The low levels of HeH₄⁵⁺ as a piece of the body-centred cubic lattice

Nuclei 1–5, of charges 1, 1, 2, 1, 1, are fixed at (0,0,1), (1,1,0), (2,2,1), (3,3,2) and (4,4,1), in units of 2/√3. An electron in ℝ³, at distances r₁, …, r₅ from them, has H = −½Δ − 1/r₁ − 1/r₂ − 2/r₃ − 1/r₄ − 1/r₅ in atomic units. Which levels lie below −1.36125, and in what order?

Bounds are rounded outwards (lower ones down, upper ones up). Gaps come from the printed bounds.

The point group C₂h makes the sites within {1,5} and {2,4} equivalent. Its 4 symmetry sectors are named here by a function that belongs to each, about the centroid, (s) being the invariant one. The second level of (s) is called 2(s). One s orbital on each of the 5 sites spans 3×(s) and 2×(z), and the 15 p orbitals span 4×(s), 6×(z), 3×(x−y) and 2×(x²−y²).

The table gives the distances Rᵢⱼ and, from their unrounded values, the potential of the other charges Zⱼ and ⟨H⟩ (rounded up) in each nucleus's own 1s orbital.
site | to 1 | to 2 | to 3 | to 4 | to 5 | Σ Zⱼ/Rᵢⱼ | 1s energy
1 | 0 | 2 | 3.27 | 5.03 | 6.53 | 1.46 | −1.93
2 | 2 | 0 | 2 | 4 | 5.03 | 1.95 | −2.36
3 | 3.27 | 2 | 0 | 2 | 3.27 | 1.61 | −3.61

By Birman–Schwinger, the levels below −(1.65)²/2 are as many as the eigenvalues above 1.65 of Σ ZᵢPᵢₙ/n, where Zᵢ is site i's charge and Pᵢₙ projects on its shell n of Sturmians (hydrogen orbitals with exponent 1.65) in the inner product of −½Δ + 1.36125. Past shell N, replacing 1/n by 0 can only lower that count, and by 1/(N+1) only raise it. The larger count is finite once 6/(N+1) < 1.65, from N = 3 on. Interval arithmetic gives these numbers of levels in each sector, and of states in all:
N | (s) | (z) | (x−y) | (x²−y²) | states | time
2 | ≥1 | ≥1 | ≥0 | ≥0 | ≥2 | 10 ms
3 | 2–11 | 1–9 | 0–4 | 0–3 | 3–27 | 30 ms
4 | 2–6 | 2–5 | 1–2 | 0–1 | 5–14 | 40 ms
6 | 4 | 3–4 | 1 | 0–1 | 8–10 | 80 ms
8 | 4 | 3 | 1 | 1 | 9 | 0.2 s
So exactly 9 states, not counting spin, lie below −1.36125.

Moving the exponent from 1.65 until a count changes encloses each level E.
level | N=4 (0.3 s) | N=8 (0.7 s) | N=12 (5.2 s) | functions | last gap/(−E)
1(s) | [−4.10, −2.97] | [−3.70, −3.51] | [−3.645, −3.583] | 910 | 2%
2(s) | [−2.57, −1.69] | [−2.30, −2.18] | [−2.269, −2.239] | 910 | 1%
3(s) | [−2.14, −1.19] | [−1.78, −1.64] | [−1.739, −1.706] | 910 | 2%
4(s) | [−1.83, −1.16] | [−1.569, −1.482] | [−1.544, −1.517] | 910 | 2%
1(z) | [−2.64, −1.98] | [−2.449, −2.396] | [−2.439, −2.426] | 910 | 0.5%
2(z) | [−2.18, −1.58] | [−1.950, −1.908] | [−1.9404, −1.9313] | 910 | 0.5%
3(z) | [−1.93, −1.10] | [−1.69, −1.56] | [−1.659, −1.634] | 910 | 2%
1(x−y) | [−1.95, −1.52] | [−1.855, −1.835] | [−1.8514, −1.8482] | 718 | 0.2%
1(x²−y²) | [−1.58, −1.03] | [−1.446, −1.418] | [−1.4420, −1.4392] | 712 | 0.2%
Of 27 pairs of levels in different sectors, these columns order 9, 25 and 27. N = 12 proves 1(s) < 1(z) < 2(s) < 2(z) < 1(x−y) < 3(s) < 3(z) < 4(s) < 1(x²−y²). For the ground level, the first table's −3.61 is a better ceiling.

The first excitation, to 1(z), costs between 1.17 and 1.22.

With all lengths times 0.5, N = 12 gives 1(s) in [−5.216, −5.199], 1(z) in [−3.6316, −3.6249], 2(s) in [−2.883, −2.863], 2(z) in [−2.7520, −2.7488], 1(x−y) in [−2.6203, −2.6192], 3(s) in [−2.0132, −2.0034], 3(z) in [−1.7897, −1.7818], 4(s) in [−1.9754, −1.9695] and 1(x²−y²) in [−1.8306, −1.8291]. So on the way 3(z) crosses 4(s) and 3(z) crosses 1(x²−y²).